A Landau-level droplet of seven spin-polarized fermions at L = 49 with second-level Coulomb repulsion: bounds from smaller clusters

Seven spin-polarized fermions in the plane are restricted to one Landau level, with orbitals of angular momentum 0, 1, 2, … and total angular momentum L = 49, which leaves 1,367 states. A pair of relative angular momentum m (odd) has the energy V_m = [(2m − 1)!!/(2m)!!] (8m − 3)(8m − 11)/[16(2m − 1)(2m − 3)], which is 1/r in the n = 1 level, scaled. Bound the least interaction energy E.

Bounds are rounded outwards (lower ones down, upper ones up), the certificate's constant down, and the first term of each S(x) up. Gaps come from the printed numbers.

The energy is Σ V_m n_m, where n_m ≥ 0 is the mean number of pairs with that m, so conditions on the n_m bound it from below. The m of the 21 pairs sum to 7/2 times the part of L that isn't in the centre of mass, so Σ m n_m ≤ 7·49/2 = 171.5, a mean m ≤ 49/6. The optimum, on the convex hull of V_m, is n₇ = 8.75 and n₉ = 12.25, with V₇ ≈ 0.2184 and V₉ ≈ 0.1913, so E ≥ 8.75·0.2184 + 12.25·0.1913 → 4.25.

The guiding-centre structure factor at wave number √x is a mean square. Averaged over directions, that says S(x) = 3.5 exp(x/2) + Σ n_m L_m(x) ≥ 0, with Laguerre's L_m. With the first term rounded up, that optimum has S(0.4) ≈ 4.28 + 8.75·(−0.458) + 12.25·(−0.492) ≈ −5.8. Imposing it at 19 points up to x = 5 gives 5.01, at n₁ ≈ 1.71, n₅ ≈ 11.56, n₉ ≈ 1.51, n₁₅ ≈ 3.66 and n₁₇ ≈ 2.56 (rounded afterwards). The rounded certificate is V_m ≥ 0.4077 − 0.0165 m + 0.0575 L_m(0.4) + 0.095 L_m(0.5) + 0.00121 L_m(5) for m = 1, 3, …, 49, so E ≥ 21·0.4077 − 0.0165·171.5 − 0.0575·4.28 − 0.095·4.5 − 0.00121·42.64 ≥ 5.00. The unrounded certificate, which isn't printed, proves the stronger 5.01.

Clusters give another bound. Let e_k(M) be the least energy of k particles with angular momentum M. Any k of the seven have the same energy per pair as the whole, and a mean internal M ≤ 49(k − 1)/6, so the lower convex hull of e_k over all M ≤ 49 bounds that energy. Only M near the mean are listed, but the hull also takes in the others, bounded by diagonalization or by the hull for k − 1.
k = 3, mean M ≤ 49/3: for M = 12 to 21, e₃ ≥ 0.7437, 0.7437, 0.7316, 0.6518, 0.6518, 0.6419, 0.5885, 0.5885, 0.5809, 0.5409. The hull rests on M = 15 and 18, so E ≥ (21/3)·[(5/9)·0.6518 + (4/9)·0.5885] ≥ 4.36.
k = 4, mean M ≤ 49/2: for M = 20 to 29, e₄ ≥ 1.5417, 1.5102, 1.4134, 1.4134, 1.388, 1.3693, 1.2803, 1.2803, 1.2626, 1.2495. The hull rests on M = 22 and 26, so E ≥ (21/6)·[(3/8)·1.4134 + (5/8)·1.2803] ≥ 4.65.

From above, the best single configuration, in the orbitals 4, 5, 6, 7, 8, 9, 10, has n₁, n₃, …, n₁₅ ≈ 3.38, 2.57, 2.15, 2.22, 2.63, 2.66, 2.49, 1.65 and, from all its unrounded n_m, E ≤ 5.32. Diagonalization gives 2.63, 3.08, 2.38, 2.72, 2.84, 2.39, 1.87, 1.37 and E ≤ 5.23.
bound | largest matrix | E ≥ | gap/5.23 | time
pairs | 1 | 4.25 | 19% | –
pairs and S(x) | 1 | 5.01 | 4.2% | 20 ms
k = 3 | 37 | 4.36 | 17% | 10 ms
k = 4 | 249 | 4.65 | 11% | 60 ms

For L = 46 to 51, the best of these methods, rerun at each L (reaching k = 6, 6, 5, 4, 4 and 4, with clusters capped at 1,600 states), put E in [5.26, 5.38], [5.20, 5.32], [5.06, 5.28], [5.01, 5.23], [4.95, 5.17], [4.89, 5.10].